Bounds on the magnetization curve of the spin-1/2 Heisenberg antiferromagnet on the centred pyrochlore lattice, J = (1/3, 1)

Spins 1/2 sit on the infinite centred pyrochlore lattice (an extra site inside every tetrahedron). Its 3D cell has six sites (A1 to A4, B1, B2), and A2(0,1,0) is A2 shifted by (0,1,0) cells. Each cell's 20 bonds form two symmetry classes:
class 1, J₁ = 1/3: A1–A2, A1–A2(0,1,0), A1–A3, A1–A3(1,0,0), A1–A4, A1–A4(0,0,−1), A2–A3, A2–A3(1,−1,0), A2–A4, A2–A4(0,−1,−1), A3–A4, A3–A4(−1,0,−1) (making a connected net)
class 2, J₂ = 1: A1–B1, A1–B2, A2–B1(0,−1,0), A2–B2, A3–B1(−1,0,0), A3–B2, A4–B1(0,0,1), A4–B2 (spokes, making a connected net)
H = Σ J Sᵢ·Sⱼ − h Σ Sᶻᵢ counts each bond once, with ħ = 1. Bound the ground-state energy per site e at every h ≥ 0, and the field h* at which all spins become polarized.

Decimal bounds and ranges are rounded outwards (lower ends down, upper ends up). Gaps and the trial energy's size come from the rounded bounds.

Let c₁, c₂ be the mean of ⟨S·S⟩ over each class, and m that of ⟨Sᶻ⟩, which by site letter is m = (2/3)m(A) + (1/3)m(B). Then e = (2/3)c₁ + (4/3)c₂ − hm. A piece with total spin T has Tᶻ ≤ T, so any rising line under its levels, plotted against T, is an operator inequality in Tᶻ. Averaged over the piece's symmetry copies, it holds for these means in any state. S₁, S₂, … are a piece's spins as listed, and a sum of spins shares its letter with its quantum number.

The bond A1–A2 has levels −3/4, 1/4 at T = 0, 1, so c₁ ≥ max[−3/4, 2m(A) − 3/4].
The bond A1–B1 likewise gives c₂ ≥ max[−3/4, m(A) + m(B) − 3/4].
(a) On the triangle {A1, A2, B2}, T = S₁+S₂+S₃ gives S₁·S₂ + S₁·S₃ + S₂·S₃ = (1/2)T(T+1) − 9/8. Its lowest level for each T is −3/4, 3/4 at T = 1/2, 3/2, and Tᶻ averages to 2m(A) + m(B). So
  c₁ + 2c₂ ≥ max[−3/4, 3m(A) + (3/2)m(B) − 3/2].

Minimizing e under these, with c₁ ≤ 1/4, c₂ ≤ 1/4, |m(A)| ≤ 1/2 and |m(B)| ≤ 1/2, gives a broken line:
h | optimal c₁, c₂ | optimal m(A), m(B) | e ≥
0 to 3 | 1/4, −1/2 | 1/4, 0 | −1/2 − (1/6)h
above 3 | 1/4, 1/4 | 1/2, 1/2 | 1/2 − (1/2)h
As e is concave in h, and its slope is at least −1/2, only the corners need proof, each by a positive combination of the inequalities:
  h = 0: e = (2/3)(c₁ + 2c₂) ≥ −1/2
  h = 3: e = (1/3)(2c₁ + 4c₂ − 6m(A) − 3m(B)) ≥ −1

Trial states give upper bounds. In the cone state the spins have azimuth 0° at A1, 0° at A2, 60° at A3, 300° at A4, 180° at B1, 180° at B2 in every cell, and one polar angle θ. So e ≤ −(13/72) sin²θ + (1/2) cos²θ − (1/2)h cos θ, which is least at cos θ = (18/49)h, up to 1.
State 1 has B1 and B2 down and the rest up: c₁ = 1/4, c₂ = −1/4 and m = 1/6, so e ≤ −1/6 − (1/6)h.
State 2 has all spins up: c₁ = 1/4, c₂ = 1/4 and m = 1/2, so e ≤ 1/2 − (1/2)h.

The pieces are added one at a time below. Gaps are relative to 0.180, the size of the trial energy at h = 0. The last column is what the inequalities allow once e is at most the trial energy, before that is rounded.
h | e ≥ from bonds | with (a) | e ≤ | gap | m over its saturated value
0 | −1.500 | −0.500 | −0.180 (cone) | 178% | ≤ 0.55
0.5 | −1.500 | −0.584 | −0.250 (state 1) | 186% | ≤ 0.60
1 | −1.500 | −0.667 | −0.333 (state 1) | 186% | ≤ 0.67
1.5 | −1.500 | −0.750 | −0.416 (state 1) | 186% | ≤ 0.78
2 | −1.500 | −0.834 | −0.547 (cone) | 159% | 0.04 to 0.91
2.5 | −1.500 | −0.917 | −0.754 (cone) | 91% | 0.20 to 0.99

Above h = 3 the lower bound equals the polarized state's energy, so h* ≤ 3. The cone is lower than that state up to h = 49/18. Small tilts εu, with u = −1, −1, −1, −1, 2, 2 on A1, A2, A3, A4, B1, B2, do better. As Σ(uᵢ − uⱼ)² is 0 and 72 by class, they change a cell's energy by ε²/2 times hΣSᵢuᵢ² − ΣJSᵢSⱼ(uᵢ − uⱼ)² = 6h − 18, which is negative for h < 3. So h* = 3 exactly.